Weighted clusters for the spin-1 Heisenberg model on a modulated kagome lattice, J = (1, 0.8, 0.5)

Spins 1 sit on an infinite kagome lattice with a periodic pattern of couplings. Its 2D cell has six sites (A1, A2, B1, B2, C1, C2), and B1(0,−1) is B1 shifted by (0,−1) cells. Each cell's twelve bonds form three symmetry classes:
class 1, J₁ = 1: A1–B1, A1–B2, A2–B1(0,−1), A2–B2 (making chains)
class 2, J₂ = 0.8: A1–C1, A1–C2, A2–C1(1,−1), A2–C2(1,0) (making chains)
class 3, J₃ = 0.5: B1–C1, B1–C1(1,0), B2–C2, B2–C2(1,0) (making chains)
H = Σ J Sᵢ·Sⱼ counts each bond once, with ħ = 1. Bound the ground-state energy per site, e.

Bounds are rounded outwards (lower ones down, upper ones up). Unless stated otherwise, gaps and percentages come from the printed numbers.

Let c₁, c₂, c₃ be the means of ⟨S·S⟩ over each class. Then e = (2/3)c₁ + (8/15)c₂ + (1/3)c₃. Adding angular momenta shows 2c₁ ≥ −3 on a two-arm star (A1, B1, B2), 2c₁ + 2c₂ ≥ −5 on a four-arm star (A1, B1, B2, C1, C2) and c₁ + c₂ + c₃ ≥ −3 on a triangle (A1, B1, C1). Multiplying by 1/15, 0.1 and 1/3 and summing gives e ≥ −1.7000.

Any state bounds e from above. These repeat a unit along the given cell vectors, perhaps with commuting or disjoint gates on top, so that interval arithmetic can evaluate them on the infinite lattice.
optimized unit | repeated by | e ≤
six unentangled spins | (1,0) (0,1) | −0.875 + 10⁻⁶
six spins with 12 commuting gates exp(−iθSᶻSᶻ), one a bond, in local axes | (1,0) (0,1) | −1.1075
one 10-site and one 8-site cluster | (2,−1) (1,1) | −1.0770
one 10-site and one 8-site cluster joined by five 3-site gates | (1,0) (0,3) | −1.1527

For Anderson's cluster bound, spread one cell's total couplings, 4 for c₁, 3.2 for c₂ and 2 for c₃, over the matching terms in a cluster, to make an operator W. Averaged over its symmetry copies, ⟨W⟩ = 6e in the ground state, so e ≥ λ/6 for its lowest eigenvalue λ. The weights can be tuned, and other terms added with weights that cancel over equivalent places, since neither changes that average. These are six of 48 clusters tried with tuned weights, each the best trade-off of bound and simplicity in its size range, except V, picked as a weaker contrast:
I, a triangle with one of its six neighbours: A1, B1, C1, B2
II, A1 with its four neighbours: A1, B1, B2, C1, C2
III, a triangle with four of its six neighbours: A1, B1, C1, B2, C2, C1(1,0), A2(0,1)
IV, a class-1 bond with its five neighbours and one further site: A1, B1, C1, B2, C2, C1(1,0), A2(0,1), B2(0,1)
V, A1 with its four neighbours and three further sites: A1, B1, B2, C1(1,0), C2(1,0), A1(1,0), C1, C2
VI, B1 with its four neighbours and four further sites: B1, C1, C1(1,0), A1, A2(0,1), B2, B2(0,1), C2, C2(1,1)

The table has certified lower bounds on e, with the number of free weights in brackets. The gap is from a row's best bound to the best trial state's energy, relative to that energy's magnitude, 1.1527.
cluster | sites | bonds by class | equal weights | tuned weights | added pair terms | added four-site terms | gap | seconds
I | 4 | 2+1+1 | −1.5389 | −1.4413 (1) | −1.3746 (2) | none free | 19% | <0.1
II | 5 | 2+2+2 | −1.2499 | none free | none free | none free | 8.4% | <0.1
III | 7 | 3+3+3 | −1.2983 | −1.2198 (6) | −1.2088 (16) | −1.2061 (28) | 4.6% | 1
IV | 8 | 4+3+3 | −1.3268 | −1.2181 (7) | −1.2076 (26) | −1.2028 (80) | 4.3% | 8
V | 8 | 2+4+4 | −1.6524 | −1.2429 (2) | −1.2122 (6) | none free | 5.2% | 1
VI | 9 | 4+4+4 | −1.2167 | −1.2003 (3) | −1.1951 (8) | not run | 3.7% | 3
On VI, tuned weights close 26% of the gap from −1.2167 and added pair terms 8.1%. The 7 sites of III beat the 8 of V by 0.0061.

Number the sites of VI from 1 to 9. Each row's terms share its weight evenly.
for | terms | equal weight | mean in a ground state of that W | tuned weight
c₁ | 1–4, 1–5 | 2 | −0.994 | 2.326
c₁ | 4–6, 5–7 | 2 | −0.958 | 1.674
c₂ | 2–4, 3–5 | 1.6 | −0.864 | 1.716
c₂ | 4–8, 5–9 | 1.6 | −0.498 | 1.484
c₃ | 1–2, 1–3 | 1 | −0.220 | 1.232
c₃ | 6–8, 7–9 | 1 | −0.996 | 0.768
Equal weights let c₃ be −0.996 on 6–8 but −0.220 on the equivalent 1–2. Tuning gives these two terms the weights 0.38 and 0.62, and both means become −0.290 in a mixture of the tuned W's lowest states. For total Sᶻ = 0, 1, 2, 3, 4, W's lowest levels are −7.2020, −7.2020, −7.2006, −7.2006, −7.2006, and no other sector goes below the least of them. With these rounded weights, interval Cholesky factorization proves W ≥ −7.2020, so e ≥ −1.2004. The table's −1.2003 comes from a separate certificate, with the weights tuned to seven decimals.

That optimum still tells apart operators that the lattice makes equivalent. Added terms equalize the sets (a), (b) and (c) in turn, each the best of up to four tried, using three of the five further free weights.
set | added terms | mean just before its turn | weight
(a) | (S·S)² on 1–2, 1–3 | 1.108 | 0.252
(a) | (S·S)² on 6–8, 7–9 | 1.006 | −0.252
(b) | (S·S)² on 2–4, 3–5 | 1.616 | −0.177
(b) | (S·S)² on 4–8, 5–9 | 1.722 | 0.177
(c) | (S·S)² on 1–8, 1–9 | 1.123 | 0.13
(c) | (S·S)² on 2–6, 3–7 | 1.066 | −0.13
The six earlier weights are now 2.395, 1.605, 1.626, 1.574, 1.305, 0.695. With this rounding, W ≥ −7.1713, so e ≥ −1.1953, a gain of 0.0051. With unrounded weights, the three steps bring 62%, 25% and 13% of the gain. The table's −1.1951 comes from a separate certificate, with all eight free weights tuned to seven decimals.

The best lower bound is the table's entry for VI with added pair terms, whose certificate isn't printed. So −1.1951 ≤ e ≤ −1.1527, which is 0.2777 to 0.3201 below the unentangled state's −0.875. Diagonalizing 12 sites with periods (2,0) (0,1) gives an uncertified −1.1924.
uncertified mean | optimum of cluster VI | best trial state | difference × coefficient in e
c₁ | −0.9978 | −1.2123 | −0.1430
c₂ | −0.8276 | −1.0772 | −0.1331
c₃ | −0.2653 | 0.6899 | 0.3184
The last column adds up to 0.0423, which differs from cluster VI's gap of 0.0424 owing to rounding.

Retuning cluster IV, without added terms, at other values of J₃ gives these bounds, beside its uncertified means:
J₃ | e ≥ | c₁ | c₂ | c₃
−0.1 | −1.5497 | −1.25 | −1.22 | 0.96
0.1 | −1.4220 | −1.26 | −1.21 | 0.95
0.3 | −1.2966 | −1.28 | −1.18 | 0.93
0.7 | −1.2999 | −0.80 | −0.79 | −0.74
0.9 | −1.4090 | −0.63 | −0.85 | −0.89
1.3 | −1.6825 | −0.24 | −1.00 | −1.14
Used as a trial state at another J₃, the original ground state has energy e + ((2/3)c₃)(J₃ − 0.5), which can't be below that row's bound. Since e ≤ −1.1527, J₃ = 0.9 gives c₃ ≥ (−1.4090 + 1.1527)/(4/15) ≥ −0.962 and J₃ = −0.1 gives c₃ ≤ (−1.5497 + 1.1527)/(−0.4) ≤ 0.993.